Ranking 4 shapes of H₇⁶⁺

Shape I: Sites 1–7 are fixed in the xy plane at (0,0), (0,1), (0,2), (1,1), (2,1), (3,1) and (4,1), in units of 0.7.
Shape II: Sites 1–7 are fixed in the xy plane at (0,1), (1,0), (1,1), (2,1), (3,0), (3,1) and (4,1), in units of 0.7.
Shape III: Sites 1–7 are fixed in the xy plane at (0,1), (1,0), (1,1), (2,1), (3,1), (3,2) and (4,1), in units of 0.7.
Shape IV: Sites 1–7 are fixed in the xy plane at (0,0), (0,1), (1,1), (2,1), (3,1), (4,0) and (4,1), in units of 0.7.
Each site holds a proton. An electron in ℝ³ has H = −½Δ − Σ Zᵢ/rᵢ in atomic units, Zᵢ being the 7 charges and rᵢ its distances to them. How do I, II, III and IV rank by the ground energy E, and by E + U with the nuclear repulsion U?

Bounds are rounded outwards (lower ones down, upper ones up). Differences and the percentage come from the printed bounds.

First, each one's point group, its repulsion, and the upper bound from an atomic orbital exp(−Zᵢrᵢ) on the best site:
I (C₂v): U = 6/0.7 + 2/√0.98 + 4/1.4 + 2/√2.45 + 2/2.1 + 2/√4.9 + 1/2.8 + 2/√8.33 is in [17.6326, 17.6327]. Site 4 feels the potential 2/0.7 + 2/0.990 + 1/1.4 + 1/2.1 ≈ 6.07, and gives E ≤ −4.68.
II (C₂v): U = 6/0.7 + 4/√0.98 + 4/1.4 + 2/√2.45 + 2/2.1 + 2/√4.9 + 1/2.8 is in [18.9599, 18.9600]. Site 4 feels the potential 2/0.7 + 2/0.990 + 2/1.4 ≈ 6.31, and gives E ≤ −4.84.
III (C₂h): U = 6/0.7 + 4/√0.98 + 3/1.4 + 2/√2.45 + 1/√3.92 + 2/2.1 + 2/√4.9 + 1/2.8 is in [18.7507, 18.7508]. Site 4 is as in II.
IV (C₂v): U = 6/0.7 + 2/√0.98 + 3/1.4 + 2/√2.45 + 2/2.1 + 2/√4.9 + 2/2.8 + 2/√8.33 is in [17.2754, 17.2755]. Site 4 feels the potential 2/0.7 + 2/1.4 + 2/1.57 ≈ 5.56, and gives E ≤ −4.51.

By Lieb's monotonicity theorem, E can't fall if none of the 21 distances shrinks.
E(II) ≤ E(III): sending II's sites 1–7 to III's 1, 2, 3, 4, 6, 5, 7 stretches R₂₅ from 1.4 to 1.98.

Write E = −k²/2. Relative to −½Δ + k²/2, each k/rᵢ has the eigenvalue 1/n on the nth shell of Sturmians (hydrogen orbitals with exponent k) about its site. Raising these to 1/(N+1) past shell N can only strengthen the attraction, and dropping them only weaken it, so finite matrices enclose E (Birman–Schwinger). The table has these enclosures, and how many of the 6 pairs they order.
N | I | II | III | IV | by E | by E+U | time
2 | [−6.66, −4.29] | [−6.83, −4.65] | [−6.79, −4.54] | [−6.45, −3.96] | 0 | 0 | 50 ms
4 | [−5.99, −5.55] | [−6.31, −6.03] | [−6.24, −5.94] | [−5.69, −5.25] | 3 | 4 | 60 ms
6 | [−5.917, −5.825] | [−6.270, −6.219] | [−6.196, −6.142] | [−5.618, −5.534] | 6 | 5 | 0.1 s
8 | [−5.904, −5.876] | [−6.263, −6.246] | [−6.188, −6.170] | [−5.605, −5.578] | 6 | 6 | 0.3 s
12 | [−5.8990, −5.8926] | [−6.2590, −6.2544] | [−6.1841, −6.1793] | [−5.5998, −5.5932] | 6 | 6 | 4.2 s

With the best bounds above, the differences in E are III − II in [0.0703, 0.0797], I − III in [0.280, 0.292] and IV − I in [0.292, 0.306]. So II < III < I < IV. The widest enclosure is 1.0% of the least difference between II and IV, 0.6546. The differences in E + U are I − IV in [0.051, 0.065], III − I in [0.826, 0.838] and II − III in [0.1294, 0.1390]. So IV < I < III < II.